Making a bootstrap see the offset charge of a Cooper-pair box with Josephson energy −cos φ − 0.5 cos 2φ

An island has H = 4(n − g)² + V in units of e²/2C, with V = −cos φ − 0.5 cos 2φ and offset charge g = 0.1. The phase has period 2π, and n = −i d/dφ counts Cooper pairs, with no cut-off. Bound the ground energy E₀.

Bounds, including those on the charging energy, ε and the shift, are rounded outwards (lower ones down, upper ones up). Gaps and percentages come from the printed numbers.

The charging energy is 4n² − 0.8n + 0.04. With u = exp(iφ), n − g has the same commutators as n, so squares alone can't prove more than the ground energy at g = 0. But charges are integers, which makes P = n(n − 1) nonnegative.

Subtracting
  0.4n(n − 1)
leaves the charging energy 3.6n² − 0.4n + 0.04, which is at least 0.0288 for all real n. Its offset can only raise the energy, so E₀ ≥ 0.0288 + min ε, where ε is the local energy of any exp F under 3.6n² + V. Take
  F = 0.28 cos φ + 0.02 cos 2φ
  ∂F = −0.28 sin φ − 0.04 sin 2φ
  ε = −0.144 − 0.03232 cos φ − 0.07088 cos 2φ + 0.04032 cos 3φ + 0.00288 cos 4φ
A sum of squares proves ε ≥ −0.221, so E₀ ≥ −0.1922. On the charge states −1, 0, 1, 2,
  H = [4.84, −0.5, −0.25, 0; −0.5, 0.04, −0.5, −0.25; −0.25, −0.5, 3.24, −0.5; 0, −0.25, −0.5, 14.44],
and the vector (0.11, 1, 0.16, 0.02) gives E₀ ≤ −0.1008.

Level L imposes ⟨O†O⟩ ≥ 0 on products of up to L of V's exponentials, or up to L − 1 and one charge, and ⟨O†PO⟩ ≥ 0 on products of up to L − 1. The duals are checked exactly. The gap is the distance to the best upper bound, relative to the shift E₀(g) − E₀(0) ≈ 0.0348.

L | free moments | lower bound without P | with P | gap | seconds
1 | 8 | −0.184 | −0.173 | 1.9 | 0.02
2 | 20 | −0.140895 | −0.106189 | 0.0014 | 0.03
3 | 32 | −0.140891857 | −0.106141665 | 2.0×10⁻⁷ | 0.06

A trial state with |n| ≤ 30 gives E₀ ≤ −0.106141658. At g = 0, the last bound without P and a similar trial state put E₀(0) in [−0.140891857, −0.140891855], so the shift lies in [0.034750190, 0.034750199]. At level 2 the heaviest term with P is about 0.77 O†PO, with O ≈ 1 − 0.1u − 0.1u⁻¹, rounded to tenths and without any smaller terms.

kept at level 2 (selected cases) | lower bound | part of the full gain
no P | −0.14090 | 0%
only ⟨P⟩ ≥ 0 | −0.12786 | 37.6%
everything | −0.10619 | 100%

The last optimum without P has ⟨n⟩ = g and ⟨n(n − 1)⟩ = −0.054, which no integer charge allows.

As the offset varies:

g | E₀, from level 2 and a trial state
0.2 | [−0.004422, −0.004349]
0.3 | [0.15392, 0.15404]
0.4 | [0.33414, 0.33447]
0.5 | [0.43065, 0.43083]